Building a superpotential for a sum of two powers, one function at a time

In the continuum in three dimensions, H = −∇² + V(r) (ħ = 1, mass ½), with V(r) = r^(2/3) − 4/r^(2/3). Bound the lowest level E with ℓ = 0 and with ℓ = 1 by factorizing H. Errors are relative to the kinetic energy.

Bounds are rounded outwards (lower ones down, upper ones up); bounds on L may have an extra margin. Errors come from the printed numbers, unless stated otherwise.

For ℓ = 0 and any φ(r), let A = d/dr − 1/r + φ. On reduced radial functions H = A†A + L, where L = V + φ′ + 2φ/r − φ², so E ≥ inf L (Barta), as A†A ≥ 0. If the solution of Au = 0 has a finite norm and energy, it gives the upper bound ⟨L⟩. Maximizing inf L is a convex problem. Of 29 candidate terms, each step adds the one that does best and can be rounded and proved in interval arithmetic, with near ties going to the shorter formula. A few of the others, picked by rank, are compared with it, using unrounded and uncertified optima. The tables give each step's bounds, L at a few radii, and the time to round and prove the lower bound. Errors are measured from the middle of the node count's interval.

1. Alone, a constant leaves an error of 24%. Using 1/(5 + r) instead would make it 1.5 times as large, and using e^(−0.2r) instead would make it 1.6 times as large. With φ = 1.4, L = 2.8/r − 4/r^(2/3) − 1.96 + r^(2/3) ≥ −2.25, tightest at r ≈ 0.73. Here u = r exp(−1.4r).
2. Adding 1/(2 + r) removes 88% of the error. That gain would be 97% as large with r^(1/3), 92% with e^(−0.5r) and under 1% with 1/r. With φ = 2.42 − 3.01/(2 + r), L = 4.84/r − 4/r^(2/3) − 5.8564 + r^(2/3) − 6.02/(r(2 + r)) + 14.5684/(2 + r) − 6.0501/(2 + r)² ≥ −1.858, tightest at r ≈ 0.54 and 2.0. Here u = r (2 + r)^(3.01) exp(−2.42r).
3. Adding e^(−5r) removes 89% of the error. That gain would be 89% as large with 1/(0.2 + r), 28% with r e^(−0.04r²) and under 1% with 1/r. With φ = 2.4 − 3.014/(2 + r) − 0.285e^(−5r), L = 4.8/r − 4/r^(2/3) − 5.76 + r^(2/3) − 6.028/(r(2 + r)) + 14.4672/(2 + r) − 6.070196/(2 + r)² − 0.57e^(−5r)/r + 2.793e^(−5r) − 1.71798e^(−5r)/(2 + r) − 0.081225e^(−10r) ≥ −1.8117, tightest at r ≈ 0.20, 0.73 and 1.6.

A validated node count gives −1.8057335 < E < −1.8057334, with a kinetic energy near 1.89.
step | lower | error | upper | error | L(0.1) | L(0.5) | L(0.95) | L(1.6) | L(3) | time
1 | −2.25 | 24% | −1.760 | 2.4% | 7.69 | −2.08 | −2.19 | −1.77 | −0.87 | 9 ms
2 | −1.858 | 2.8% | −1.8035 | 0.12% | 1.091 | −1.853 | −1.839 | −1.853 | −1.816 | 40 ms
3 | −1.8117 | 0.32% | −1.805687 | 0.0025% | −1.592 | −1.8077 | −1.8105 | −1.8116 | −1.7541 | 70 ms

Refitting without one term multiplies the final unrounded error by 130 (a constant), 56 (1/(2 + r)) and 8.4 (e^(−5r)). At step 3 the dual optimum (uncertified), the lowest-energy distribution that these terms can't rule out, puts probabilities 0.072, 0.554 and 0.374 at r ≈ 0.204, 0.706 and 1.66. Its ⟨r⟩ ≈ 1.03 and ⟨V⟩ ≈ −3.70 compare with the true 1.03 and −3.70.

For ℓ = 1, L = V + φ′ + 4φ/r − φ².

1. Alone, r^(1/3) leaves an error of 0.63%. Using a constant instead would make it 27 times as large, and using 1/(5 + r) instead would make it 47 times as large. With φ = 0.96r^(1/3), L = 0.16/r^(2/3) + 0.0784r^(2/3) ≥ 0.2239, tightest at r ≈ 1.7. Here u = r² exp(−0.72r^(4/3)).
2. Adding r/√(25 + r²) removes 94% of the error. That gain would be 92% as large with r/(1 + r²). With φ = 0.9375r^(1/3) + 0.0822r/√(25 + r²), L = 0.0625/r^(2/3) + 0.12109375r^(2/3) + 0.411/√(25 + r²) − 0.154125r^(4/3)/√(25 + r²) − 0.00675684r²/(25 + r²) − 0.0822r²/(25 + r²)^(3/2) ≥ 0.23249, tightest at r ≈ 1.3 and 3.0. Here u = r² exp(−0.703125r^(4/3) − 0.0822√(25 + r²)).
3. Adding r e^(−r) removes 67% of the error. That gain would be 96% as large with r/√(1 + r²). With φ = 0.9237r^(1/3) + 0.1158r/√(25 + r²) + 0.0173r e^(−r), φ′ = 0.3079/r^(2/3) + 2.895/(25 + r²)^(3/2) + 0.0173(1 − r)e^(−r) and L ≥ 0.23283, tightest at r ≈ 1.4 and 3.3.

A validated node count gives 0.23299942 < E < 0.23299943, with a kinetic energy near 1.44.
step | lower | error | upper | error | L(0.5) | L(1.2) | L(1.9) | L(2.8) | L(4) | time
1 | 0.2239 | 0.63% | 0.233044 | 0.0031% | 0.3034 | 0.2302 | 0.2246 | 0.2363 | 0.2611 | 20 ms
2 | 0.23249 | 0.035% | 0.23299980 | 0.000026% | 0.2449 | 0.23256 | 0.23274 | 0.23256 | 0.23364 | 50 ms
3 | 0.23283 | 0.012% | 0.232999460 | 2.4×10⁻⁶% | 0.23410 | 0.23288 | 0.23297 | 0.23293 | 0.23334 | 0.1 s

At step 3 the dual optimum (uncertified), the lowest-energy distribution that these terms can't rule out, puts probabilities 0.0017, 0.6819 and 0.3164 at r ≈ 0.1019, 1.423 and 3.257. Its ⟨r⟩ ≈ 2.00 and ⟨V⟩ ≈ −1.20 compare with the true 2.00 and −1.21.

These factorizations alone put the excitation energy between 2.0385 and 2.0447.